An organic radical with 7 nuclei, in a field

An electron spin 1/2 has H = 80 Sᶻ + Σ A S·I (model values, MHz) with 1 × ¹⁴N (I = 1, A = 60), 4 × ¹H (I = 1/2, A = 1) and 2 × ¹⁹F (I = 1/2, A = −15). Bound the lowest energy E at M = Sᶻ + Σ Iᶻ = −1/2 and 5/2.

Bounds are rounded outwards (lower ones down, upper ones up), and the pieces' minima and the coefficients in Hψ/ψ are rounded down. Gains and percentages come from the printed bounds.

A star of bonds has no sign problem, so by Perron–Frobenius each group's total spin K is maximal in the lowest state, K = (1, 2, 1). Give each a piece A S·K + βSᶻ − μm, with m = Sᶻ + Kᶻ. These sum to H − μM if Σβ = 80 + 2μ, and then E ≥ μM + the sum of their minima. Their lower Breit–Rabi levels are −A/4 − μm − ½√(A²(K+½)² + 2Aβm + β²), or AK/2 ± β/2 − μm in the stretched states m = ±(K+½). With μ = 0, β = (79, 1, 0) gives E ≥ −84.067 − 1.851 − 7.500 = −93.418 at every M.

Barta's bound is E ≥ min Hψ/ψ for any ψ > 0, with the off-diagonal elements made negative. View a group as 2K qubits with n up, and take ψ = Π zⁿ. To the diagonal energy, flip-flops add −Σ|A|z(2K − n)/2 with the electron up, and −Σ|A|n/(2z) with it down.

M = −1/2. The basis state Sᶻ = −1/2, Kᶻ = (1, 0, −1) gives E ≤ −(80 + 60×1 + 15×1)/2 = −77.5. With μ = −0.5 the minima are:
  A = 60, β = 76, at m = 1/2: −15 + 0.25 − ½√(90² + 4560 + 76²) ≥ −82.640
  A = 1, β = 4, at m = −1/2: −0.25 − 0.25 − ½√(2.5² − 4 + 4²) ≥ −2.637
  A = −15, β = −1, at m = −3/2 (stretched): −7.5 + 0.5 − 0.75 ≥ −7.750
So E ≥ −82.640 − 2.637 − 7.750 + 0.25 = −92.777. With z = (1.8, 1.5, 1), Hψ/ψ is at least:
  electron up, Σn = 3: −109.5 + 84n₁ + 1.25n₂, least at (0, 1, 2): −108.25
  electron down, Σn = 4: −16.5 − 46.667n₁ − 0.834n₂, least at (2, 2, 0): −111.502
So E ≥ −111.502 by Barta. Diagonalizing 17 states certifies [−90.8577, −90.8576], with ⟨Kᶻ⟩ ≈ (0.90, −0.0002, −0.99).

M = 5/2. The basis state Sᶻ = −1/2, Kᶻ = (1, 2, 0) gives E ≤ −(80 + 60×1 + 1×2)/2 = −71. With μ = 5 the minima are:
  A = 60, β = 67, at m = 1/2: −15 − 2.5 − ½√(90² + 4020 + 67²) ≥ −81.938
  A = 1, β = 3, at m = 3/2: −0.25 − 7.5 − ½√(2.5² + 9 + 3²) ≥ −10.213
  A = −15, β = 20, at m = −1/2: 3.75 + 2.5 − ½√(22.5² + 300 + 20²) ≥ −11.116
So E ≥ −81.938 − 10.213 − 11.116 + 12.5 = −90.767. With z = (1.81, 167, 12.2), Hψ/ψ is at least:
  electron up, Σn = 6: −609.1 + 84.3n₁ + 84n₂ + 84n₃, least at (0, 4, 2): −105.1
  electron down, Σn = 7: −16.5 − 46.575n₁ − 0.503n₂ + 6.885n₃, least at (2, 4, 1): −104.777
So E ≥ −105.1 by Barta. Diagonalizing 9 states certifies [−86.2319, −86.2318], with ⟨Kᶻ⟩ ≈ (0.88, 2.00, 0.01).

Each bound's distance from the upper end of E's enclosure, relative to that end's gain below the basis state. The last two bounds optimize a log ψ that is quadratic in the n's:
M | gain | pieces | Barta | quadratic, lower | quadratic, upper
−1/2 | 13.3576 | 14% | 155% | −91.17 (2.3%) | −90.8573 (<0.01%)
5/2 | 15.2318 | 30% | 124% | −86.2319 (<0.01%) | −86.2318 (<0.01%)